A ground-state bootstrap for a spin-½ chain with XZX, X and Z terms

Each site n ∈ ℤ has a spin ½, with Pauli matrices Xₙ, Yₙ, Zₙ, and

H = Σₙ [−XₙZₙ₊₁Xₙ₊₂ − 1.5 Xₙ + Zₙ].

Without a trial state, bound ⟨ZₙZₙ₊₁⟩ and the energy per site, e, in every translation-invariant ground state.

Bounds are rounded outwards (lower ones down, upper ones up). Widths and percentages come from the printed bounds.

A ground state is stationary and no local operator A can lower its energy, so ⟨[H, A]⟩ = 0 and ⟨A†[H, A]⟩ ≥ 0. Here

[H, Xₙ] = 2i(Yₙ − Xₙ₋₁YₙXₙ₊₁),
[H, Yₙ] = 2i(−Xₙ − 1.5Zₙ − Xₙ₋₂Zₙ₋₁Zₙ + Xₙ₋₁XₙXₙ₊₁ − ZₙZₙ₊₁Xₙ₊₂),
[H, Zₙ] = 2i(1.5Yₙ + Xₙ₋₂Zₙ₋₁Yₙ + YₙZₙ₊₁Xₙ₊₂).

A semidefinite program over locally translation-invariant density matrices on four spins gives only ⟨ZₙZₙ₊₁⟩ ≥ −1. Each line adds one equation, or the real part of one inequality, rescaled and with its strings translated to the origin. It was picked for its gain and brevity, from up to 12 violated ones tried at that step. Its value at the previous optimum and the program's new bound follow.
- A = X₁ + iX₁Y₂ − 2X₁Z₂: ⟨17X₁ − 11Z₁ + 8Z₁Z₂ − 2X₁X₂X₃ + 14X₁Z₂X₃ − 2X₁Z₂Z₃ + 2Z₁Z₂X₃⟩ ≥ 12 (was −8.00), and now ⟨ZₙZₙ₊₁⟩ ≥ −0.510.
- A = Z₁Y₂: ⟨3Y₁Y₂ − 2Z₁X₂ − 3Z₁Z₂ − 2X₁Z₃ + 2X₁Z₂Y₃Y₄ − 2Z₁Z₂Z₃X₄⟩ = 0 (was 1.80), and now ⟨ZₙZₙ₊₁⟩ ≥ −0.429.
- A = Y₁: ⟨2X₁ + 3Z₁ − 2X₁X₂X₃ + 2X₁Z₂Z₃ + 2Z₁Z₂X₃⟩ = 0 (was −1.33), and now ⟨ZₙZₙ₊₁⟩ ≥ −0.391.
- A = Y₁X₂: ⟨2Y₁Y₂ − 3Z₁X₂ − 2X₁Z₂Z₃X₄⟩ = 0 (was −0.71), and now ⟨ZₙZₙ₊₁⟩ ≥ −0.376.

Starting afresh from ⟨ZₙZₙ₊₁⟩ ≤ 1:
- A = Y₁Z₂: ⟨2X₁Z₂ − 3Y₁Y₂ + 3Z₁Z₂ + 2Z₁X₃ + 2X₁Z₂Z₃Z₄ − 2Y₁Y₂Z₃X₄⟩ = 0 (was 3.00), and now ⟨ZₙZₙ₊₁⟩ ≤ 0.877.
- A = X₁Y₂: ⟨3X₁Z₂ − 2Y₁Y₂ + 2X₁Z₂Z₃X₄⟩ = 0 (was −0.99), and now ⟨ZₙZₙ₊₁⟩ ≤ 0.746.
- A = 2X₁X₂ − iX₁Y₂ − iY₁X₂: ⟨3X₁ − 16Z₁ − 8Z₁Z₂ + 8X₁X₃ + 12X₁Z₂X₃⟩ ≥ 8 (was −6.19), and now ⟨ZₙZₙ₊₁⟩ ≤ 0.710.
- A = Z₁Y₂: ⟨3Y₁Y₂ − 2Z₁X₂ − 3Z₁Z₂ − 2X₁Z₃ + 2X₁Z₂Y₃Y₄ − 2Z₁Z₂Z₃X₄⟩ = 0 (was −0.61), and now ⟨ZₙZₙ₊₁⟩ ≤ 0.701.

Starting afresh from e ≤ 1.605:
- A = 2Y₁Y₂ + iZ₁Y₂: ⟨15X₁ − 9Z₁ − 6X₁X₂ + 11X₁Z₂X₃ − 4X₁X₂Z₃X₄⟩ ≥ 6 (was −17.96), and now e ≤ 0.069.
- A = Z₂ − iX₁Y₂ + 2X₁Z₂: ⟨3X₁ − 3Z₁ + 3X₁X₂ + 4X₁Z₂X₃ − X₁Z₃X₄ + 2X₁X₂Z₃X₄⟩ ≥ 3 (was −3.28), and now e ≤ −0.544.
- A = X₁X₂ − 2iY₁X₂ + 2Z₁X₂: ⟨14X₁ − 17Z₁ − 4Z₁Z₂ + 4X₁X₃ − 2X₁X₂X₃ + 14X₁Z₂X₃ − 2X₁Z₂Z₃ + 2Z₁Z₂X₃⟩ ≥ 16 (was 10.23), and now e ≤ −1.015.

The state may be averaged over complex conjugation and over the Pauli strings that commute with H, which settles many equations. With the remaining ones that fit the window (for single strings A within it), and the inequalities of all A on k adjacent spins, the bounds are as follows. Widths are those of e, relative to the estimate |e| ≈ 1.56151 from the trial state below.

spins | k | equations | ⟨ZₙZₙ₊₁⟩ | e | width / |e| | time
3 | 1 | 2 | −0.409 to 0.843 | −1.644 to −0.390 | 80% | 0.08 s
4 | 2 | 8 | −0.201 to 0.689 | −1.605 to −1.394 | 14% | 0.2 s
5 | 3 | 36 | −0.057 to 0.618 | −1.602 to −1.499 | 6.6% | 2 s
6 | 3 | 152 | −0.003 to 0.599 | −1.587 to −1.499 | 5.6% | 36 s

A matrix-product state of bond dimension 32 has ⟨ZₙZₙ₊₁⟩ = 0.2892 and proves e ≤ −1.56151. On five spins:

conditions | ⟨ZₙZₙ₊₁⟩
equations only | −0.653 to 0.663
equations, k = 1 | −0.222 to 0.636
equations, k = 2 | −0.171 to 0.626
equations, k = 3 | −0.057 to 0.618
e ≤ −1.56151 only | −0.054 to 0.711
equations, k = 3, e ≤ −1.56151 | 0.062 to 0.602

On five spins positivity alone gives e ≥ −1.602, and commutators add nothing to these digits. Without a trial state, the best bounds are −0.003 ≤ ⟨ZₙZₙ₊₁⟩ ≤ 0.599 and −1.587 ≤ e ≤ −1.499. They come from the first table's row for six spins. The programs' certificates are not printed.